He with a screening length of 2: a lower bound from the local energy, built term by term

Electrons 1 and 2 move around a fixed nucleus of charge 2. Their distances from it are a and b, and from each other u, and ∇ acts on the coordinates of both. A plasma screens each interaction over a length of 2. E is the ground-state energy. In atomic units
  H = −∇²/2 + V, with V = −2 exp(−0.5a)/a − 2 exp(−0.5b)/b + exp(−0.5u)/u.
A large variational calculation gives E ≈ −1.65540 (computed). The task is to prove a lower bound without a basis set.

For x ≥ 0, 1 − 2x/(2 + x) ≤ exp(−x) ≤ 1 − 12x/(12 + 6x + x²). So for lower bounds V may be replaced by the smaller, rational
  V = −2/a − 2/b + 1/u − 2/(4 + u) + 48/(48 + 12a + a²) + 48/(48 + 12b + b²).
The configurations are |a − b| ≤ u ≤ a + b. The cosines of the triangle's angles at 1, 2 and the nucleus are c₁ = (a² + u² − b²)/(2au), c₂ = (b² + u² − a²)/(2bu) and c = (a² + b² − u²)/(2ab). The lowest state is unique and has no nodes, so it is a function of a, b and u that is symmetric in a and b. With Δ = ∇²,
  |∇a|² = 1, |∇b|² = 1, |∇u|² = 2, ∇a·∇b = 0, ∇a·∇u = c₁, ∇b·∇u = c₂, Δa = 2/a, Δb = 2/b, Δu = 4/u.

The local energy of φ = exp(−S) is
  W = Hφ/φ = V + ΔS/2 − |∇S|²/2.
For any state ψ of this form, integration by parts gives ⟨ψ|H − W|ψ⟩ = ∫|∇ψ − ψ∇φ/φ|²/2 ≥ 0, so E ≥ inf W (Barta's inequality). Here S must be finite inside the region. It may have cusps, but no kink across a surface, which would add a delta function to W. W is concave in the coefficients of S, so optimizing them is a convex problem with one constraint for each configuration, and only a few constraints are active. Adding a multiple of f to S changes W at the rate Δf/2 − ∇S·∇f. It can raise the best bound by at most its coefficient times the sum of these rates, weighted by the active constraints' Lagrange multipliers. Limits are for ε → 0⁺. Where W diverges, the constraint is that its leading coefficient is not negative, and the rates are those of that coefficient. The rates use the printed coefficients. Multipliers and optimized values are only computed. The multipliers add up to 1, apart from those where W diverges, and negligible ones are left out. “Proved” means that W ≥ the bound, with its denominators cleared, was verified rigorously for all configurations by Bernstein subdivision. Proved bounds are rounded down, and the gaps and their percentages come from the bounds and E as printed.

Start with S = α(a + b) + βu, for which
  W = (α − 2)/a + (α − 2)/b + (2β + 1)/u − α² − β² − αβc₁ − αβc₂ − 2/(4 + u) + 48/(48 + 12a + a²) + 48/(48 + 12b + b²).
With β = 0.01 and α = 2, E ≥ −4.1 is proved, which leaves a gap of 2.4 to the computed E.
At the optimum, the active constraints are:
  (1) a = 905, b = 905, u = 9 (1° apart as seen from the nucleus): multiplier 0.96
  (2) a = 400, b = 400, u = 800 (in line on opposite sides of the nucleus): multiplier 0.04
  (3) a = 1 + ε, b = ε, u = 1 (electron 2 at the nucleus, in line on the same side of the nucleus): εW → α − 2, multiplier 4
Constraint (1) lies on a = b, where
  W = −β²(4b² − u²)/(4b²) + 2(α − 2)/b + (2β + 1)/u − 2/(4 + u) + 96/(48 + 12b + b²) − (α + 0.5βu/b)².

Each new term comes from a scan of simple ones, with constants sized from the variational wave function. Every candidate in turn is added, with all the coefficients roughly optimized, and one is picked by how much of the gap it closes, with a penalty for a long Δf. The other candidates shown are sampled afterwards, favouring those that gain, but leaving out any that beat it or nearly tie. Pairs of the candidates shown are tried too, though some may be skipped. A pair is kept only if it looks clearly better than those tried that include the term picked and have no tiny coefficient. The search also tries dropping a term that it added earlier, or changing any constant in it. These tries are reported only when they are adopted.

Round 1. About 120 candidates are tried for a term γf, including these:
  f = ln(3 + a + b + u), Δf = 2/(a(3 + a + b + u)) + 2/(b(3 + a + b + u)) + 4/(u(3 + a + b + u)) − 2(2 + c₁ + c₂)/(3 + a + b + u)².
  f = b²/(a + u) + a²/(b + u), Δf = 6/(a + u) − 2b²/(a(a + u)²) − 4b²/(u(a + u)²) − 4bc₂/(a + u)² + 2b²(3 + 2c₁)/(a + u)³ + 6/(b + u) − 2a²/(b(b + u)²) − 4a²/(u(b + u)²) − 4ac₁/(b + u)² + 2a²(3 + 2c₂)/(b + u)³.
  f = ln(3 + a) + ln(3 + b), Δf = 2/(a(3 + a)) − 1/(3 + a)² + 2/(b(3 + b)) − 1/(3 + b)².
  f = ln(0.3 + a) + ln(0.3 + b), Δf = 2/(a(0.3 + a)) − 1/(0.3 + a)² + 2/(b(0.3 + b)) − 1/(0.3 + b)².
With all the coefficients optimized again:
  f | rates at (1), (2), (3) | weighted sum | best γ | bound
  ln(3 + a + b + u) | −0.0021, −0.0050, 0.2 | 0.80 | no gain (meaning under about 1% of what is left to gain)
  b²/(a + u) + a²/(b + u) | −4.3, −1.3, −1 | −8.2 | −0.12 | −3.46
  ln(3 + a) + ln(3 + b) | −0.0044, −0.010, 0.33 | 1.3 | 4.6 | −2.01
  ln(0.3 + a) + ln(0.3 + b) | −0.0044, −0.010, 3.3 | 13 | 0.52 | −2.47
Keep ln(3 + a) + ln(3 + b), so that S = α(a + b) + βu + γ(ln(3 + a) + ln(3 + b)).
With γ = 5, β = −0.06 and α = 0.44, E ≥ −2.02 is proved, which leaves a gap of 0.36.
At the optimum, the active constraints are:
  (1) a = 2.25, b = 0.29, u = 1.96 (in line on the same side of the nucleus): multiplier 0.56
  (2) a = 0.76, b = 0.62, u = 1.38 (in line on opposite sides of the nucleus): multiplier 0.44
Constraint (1) lies on a = b + ℓ, u = ℓ for some ℓ, where
  W = (α − 2)/b + (2β + 1)/ℓ + γ/(b(3 + b)) − γ/(2(3 + b)²) + γ/((3 + b + ℓ)(b + ℓ)) − γ/(2(3 + b + ℓ)²) − 2/(4 + ℓ) + 48/(48 + 12b + 12ℓ + b² + 2bℓ + ℓ²) + 48/(48 + 12b + b²) + (α − 2)/(b + ℓ) − (α + β + γ/(3 + b + ℓ))²/2 − (α − β + γ/(3 + b))²/2.

Round 2. About 120 candidates are tried for a term δf, including these:
  f = ln(1 + a + b − u), Δf = 2/(a(1 + a + b − u)) + 2/(b(1 + a + b − u)) − 4/(u(1 + a + b − u)) − 2(2 − c₁ − c₂)/(1 + a + b − u)².
  f = b²/(10 + a + u) + a²/(10 + b + u).
  f = b²/(1 + a + u) + a²/(1 + b + u).
  f = (b − u)³/(1 + a)² + (a − u)³/(1 + b)².
One more from the sample is left out, because its weighted sum of rates is unreliable.
With all the coefficients optimized again:
  f | rates at (1), (2) | weighted sum | best δ | bound
  ln(1 + a + b − u) | −1.54, 1.48 | −0.21 | −0.087 | −2.00
  b²/(10 + a + u) + a²/(10 + b + u) | −0.25, 0.099 | −0.096 | −0.28 | −1.99
  b²/(1 + a + u) + a²/(1 + b + u) | −2.3, 0.50 | −1.1 | −0.25 | −1.85
  (b − u)³/(1 + a)² + (a − u)³/(1 + b)² | −2.6, 1.2 | −0.93 | −0.048 | −1.98
Keep b²/(1 + a + u) + a²/(1 + b + u), so that S = α(a + b) + βu + γ(ln(3 + a) + ln(3 + b)) + δ(b²/(1 + a + u) + a²/(1 + b + u)).
With δ = −0.25, γ = 2.4, β = −0.16 and α = 1.2, E ≥ −1.856 is proved, which leaves a gap of 0.20.
At the optimum, the active constraints are:
  (1) a = 1.35, b = 0.36, u = 1.3 (74° apart as seen from the nucleus): multiplier 0.92
  (2) a = 1/ε + 1, b = 1, u = 1/ε + 2 (electron 1 far away, in line on opposite sides of the nucleus): W → −α² − 2αβ − αγ/4 + αδ − β² − βγ/4 + βδ − γ²/32 + γδ/2 − 5δ²/2 + α + 7γ/32 − δ − 74/61, multiplier 0.08
Constraint (2) lies on a = 1/ε + 0.5ℓ, b = 0.5ℓ, u = 1/ε + ℓ for some ℓ, where
  W → 2(α − δ − 2)/ℓ − (α + β + δ)²/2 + 2γ/(ℓ(3 + 0.5ℓ)) − γ/(2(3 + 0.5ℓ)²) + 48/(48 + 6ℓ + 0.25ℓ²) − (α + β − 2δ + γ/(3 + 0.5ℓ))²/2.

Round 3. About 120 candidates are tried for a term ηf, including these:
  f = ab/(a + b + u), Δf = 2a/(b(a + b + u)) + 2b/(a(a + b + u)) − 2a(2 + c₂)/(a + b + u)² − 4ab/(u(a + b + u)²) − 2b(2 + c₁)/(a + b + u)² + 4ab(2 + c₁ + c₂)/(a + b + u)³.
  f = ab/(5 + a + b)², Δf = 2a/(b(5 + a + b)²) + 2b/(a(5 + a + b)²) − 8a/(5 + a + b)³ − 8b/(5 + a + b)³ + 12ab/(5 + a + b)⁴.
  f = b(a − u)/(1 + a + u) + a(b − u)/(1 + b + u).
  f = ln(2 + (a − u)²) + ln(2 + (b − u)²).
  f = u²/(2 + a + b)², Δf = 12/(2 + a + b)² − 4u²/(a(2 + a + b)³) − 4u²/(b(2 + a + b)³) − 8u(c₁ + c₂)/(2 + a + b)³ + 12u²/(2 + a + b)⁴.
  f = a²/(1 + a) + b²/(1 + b), Δf = 6/(1 + a) − 6a/(1 + a)² + 2a²/(1 + a)³ + 6/(1 + b) − 6b/(1 + b)² + 2b²/(1 + b)³.
  f = b/(3 + a + u) + a/(3 + b + u).
With all the coefficients optimized again:
  f | rates at (1), (2) | weighted sum | best η | bound
  ab/(a + b + u) | 0.15, −0.57 | 0.092 | 0.24 | −1.831
  ab/(5 + a + b)² | 0.0096, 0 | 0.0088 | 0.90 | −1.847
  b(a − u)/(1 + a + u) + a(b − u)/(1 + b + u) | 0.43, −1.5 | 0.28 | 0.057 | −1.841
  ln(2 + (a − u)²) + ln(2 + (b − u)²) | 0.52, −1.3 | 0.37 | 0.090 | −1.831
  u²/(2 + a + b)² | 0.14, 0 | 0.13 | 0.48 | −1.798
  a²/(1 + a) + b²/(1 + b) | 0.32, −1.5 | 0.17 | 0.089 | −1.844
  b/(3 + a + u) + a/(3 + b + u) | −0.054, 0 | −0.050 | −0.12 | −1.849
Keep u²/(2 + a + b)², so that S = α(a + b) + βu + γ(ln(3 + a) + ln(3 + b)) + δ(b²/(1 + a + u) + a²/(1 + b + u)) + ηu²/(2 + a + b)².
With η = 0.5, δ = −0.3, γ = 2, β = −0.3 and α = 1.36, E ≥ −1.804 is proved, which leaves a gap of 0.15.
The search went further, but those steps are left out, as each gained little or was not proved.

In all, S = 1.36(a + b) − 0.3u + 2(ln(3 + a) + ln(3 + b)) − 0.3(b²/(1 + a + u) + a²/(1 + b + u)) + 0.5u²/(2 + a + b)²
gives E ≥ −1.804. The gap is 6.1% of the first one. Optimized, all the terms give −1.798, and leaving out one that was added earlier would give:
  without ln(3 + a) + ln(3 + b): −3.60
  without b²/(1 + a + u) + a²/(1 + b + u): −2.00